Cu–H stretches of CuH₂⁻ with 3 quanta

In CuH₂⁻, take 2 Cu–H bonds that share their Cu atom, and no other motion. With Δrᵢ a bond's extension and Morse parameters a = 1.57 Å⁻¹, let xᵢ = aᵢΔrᵢ ∈ ℝ, pᵢ = −i∂/∂xᵢ and yᵢ = 1 − exp(−xᵢ). Masses, angles and B3LYP/def2-TZVPPD force constants, rounded, give in cm⁻¹

H = 41.9(p₁² + p₂²) − 1.32p₁p₂ + 14800(y₁² + y₂²) + 3130y₁y₂.

With eigenvalues E₀ ≤ E₁ ≤ … counted by multiplicity, enclose the cluster E₆ to E₉, in which the bonds share 3 quanta. All claims are about this model, not about experiment.

Bounds, including derived ones and the highest Ritz value, are rounded outwards (lower ones down, upper ones up), and the fraction paid for each cross term is rounded up. Percentages come from the printed numbers.

Uncoupled, the Morse levels are 1574.954(v + ½) − 41.9(v + ½)². In products of those states the cluster's diagonal energies are 5791.6 for |30⟩, |03⟩; 5976.9 for |21⟩, |12⟩. Moving one quantum gives elements such as ⟨30|H|21⟩ = 103.1 and ⟨21|H|12⟩ = 119.4; for harmonic bonds 1 and 2 with a single quantum it would be −0.66·18.79 + 1565/18.79 = 70.9, where 18.79 is √(14800/41.9). The eigenvalues of this block are the usual local-mode estimate, and are not bounds.

To count levels, pay for each cross term out of its two squares (2|ab| ≤ a² + b²). That leaves 0.984 of the pᵢ² terms and 0.894 of the yᵢ² terms, so H is at least a sum of Morse oscillators with levels 1477.183(v + ½) − 41.2296(v + ½)². It gives E₆ ≥ 5393.3, which is 314 too low. But it has just 10 states with at most 3 quanta, and the lowest of the others, |04⟩, proves E₁₀ ≥ 6540.7.

That is 401 above the highest Ritz value in those 10 products, 6139.22, so Temple's inequality, with that Ritz vector's variance, gives E₉ ≥ 6011.43. For the other levels it would divide by spacings inside the cluster. Lehmann's method needs only the outer gap: if (H − λ)(H − 6540.7) is negative on a j-dimensional space, then E_(10−j) > λ. The table gives the distance between Lehmann's and Ritz's bounds before rounding, for three levels and for the widest in the cluster, which is also given relative to the cluster's spread of 409.

quanta in the basis | functions | E₀ | E₆ | E₉ | widest | widest/spread | time
≤ 3 | 10 | 0.022 | 59 | 130 | 130 | 32% | 20 ms
≤ 5 | 21 | 0.00064 | 7.5 | 37 | 37 | 9.0% | 20 ms
≤ 7 | 36 | 3.8×10⁻⁵ | 0.69 | 0.61 | 0.69 | 0.17% | 30 ms
≤ 9 | 55 | 3.8×10⁻⁶ | 0.076 | 0.047 | 0.076 | 0.019% | 50 ms

The best enclosures are 1553.19060 ≤ E₀ ≤ 1553.19061 and the following. The last column is the Ritz state's weight on products with all quanta in one bond, uncertified.

level | enclosure | block's eigenvalue | which is | weight
E₆ | [5706.970, 5707.048] | 5721.60 | too high | 0.66
E₇ | [5740.692, 5740.740] | 5756.92 | too high | 0.90
E₈ | [5909.670, 5909.736] | 5927.16 | too high | 0.33
E₉ | [6116.282, 6116.330] | 6131.26 | too high | 0.09

The same calculation encloses the lower clusters. The lowest 2 levels of a cluster span [130.62, 130.63] with 1 quantum, [79.585, 79.591] with 2 and [33.64, 33.77] with 3. So for these Cu–H bonds the span provably shrinks from 1 to 3 quanta.

Gaps and ratios use the printed bounds unless stated. Intermediate decimals and uncertified values are each rounded from full precision.